A Delsarte–Yudin test of the axes through an eigenspace embedding of the Conway–Smith graph as a ground state of 1/(r² + 1) on ℝP²⁹

N = 63 undirected axes in ℝ³⁰ act as classical particles. Two at an angle θ have the distance r = sin θ. The energy E sums 1/(r² + 1) over all 1953 pairs, and E₀ is its minimum. The candidate is the axes through the vertices of the Conway–Smith graph, which is distance-regular with intersection array {10, 6, 4, 1; 1, 2, 6, 10}, projected on the eigenspace −2 of its adjacency matrix and normalized.

Bounds are rounded outwards (lower ones down, upper ones up). Unlike other decimals, differences from a bound (also as percentages) use its printed value, and shares of the slack are rounded so that they add up.

A vertex has 10, 30, 20, 2 others at graph distances 1, 2, 3, 4. The eigenvalue equation for the inner products t_i at distance i reads 10t₁ = −2, 1 + 3t₁ + 6t₂ = −2t₁, 2t₁ + 4t₂ + 4t₃ = −2t₂, 6t₂ + 3t₃ + t₄ = −2t₃, so they are −1/5, 0, 1/10, −1/2. Their squares sum to 21/10 over all vertices, which confirms the dimension 63/(21/10) = 30. For axes these inner products are squared.

With t = cos²θ, a pair has f(t) = 1/(2 − t). The zonal polynomials of ℝP²⁹ are P₁ = (30t − 1)/29, P₂ = (1088t² − 192t + 3)/899, P₃ = (15504t³ − 6120t² + 510t − 5)/9889, … Decimals are calculated from unrounded values, and then rounded.
t | partners n | f | P₁ | P₂ | P₃
0 | 30 | 1/2 | −1/29 | 3/899 | −5/9889
1/100 | 20 | 100/199 | −7/290 | 743/561875 | −91/1812500
1/25 | 10 | 25/49 | 1/145 | −1837/561875 | 0.00066743
1/4 | 2 | 4/7 | 13/58 | 23/899 | −71/39556
So E/N = ½ Σ n f = 305159/19502. The candidate's structure factors S_k = 1 + Σ n P_k are S₁ = 0, S₂ = 4437/3875, S₃ = 0.98691, so it's a 1-design. Any configuration's S_k are sums of squares, and for h = Σ c_k P_k,
2E/N = 63c₀ − h(1) + Σ n (f − h) + Σ_(k≥1) c_k S_k.
A bound needs h ≤ f and c₁, c₂, … ≥ 0.

Interpolating f at its own 0, 1/100, 1/100, 1/25, 1/25, 1/4, 1/4 gives Newton coefficients 1/2, 50/199, 5000/39601, 0.064418081, 0.032866368, 0.018780782, 0.010731875, and h = 0.50875586 + 0.26552967 P₁ + 0.12801971 P₂ + 0.057553113 P₃ + 0.024039276 P₄ + 0.0086792966 P₅ + 0.0019703918 P₆. It proves E₀/N ≥ 15.5285, and misses the candidate by (c₂S₂ + c₃S₃ + c₄S₄ + c₅S₅ + c₆S₆)/2 ≈ 0.119.

With S₁ = 0 the 62 partners have the mean t = 11/620, so Jensen's inequality suggests a tangent nearby. At t = 1/50, f = 50/99 and f′ = 2500/9801, so the tangent is h = 14950/29403 + (7250/29403) P₁. The slack f − h = (2500/9801)(t − 1/50)²/(2 − t) is nonnegative on [0, 1). Hence E₀/N ≥ (63c₀ − h(1))/2 = (63 × 14950/29403 − 7400/9801)/2, and
15.63871 ≤ E₀/N ≤ 15.64758.

These bounds differ by 0.00887, which is 7.2% of the 0.124 saved over random positions. Of the slack, 8.6% comes from t = 0, 1.5% from t = 1/100, 2.9% from t = 1/25 and 87.0% from t = 1/4. The candidate is not a ground state: numerical descent reaches a verified E/N ≤ 15.63887, which is below the candidate's E/N by 0.00870, or 98% of the gap. So 15.63871 ≤ E₀/N ≤ 15.63887.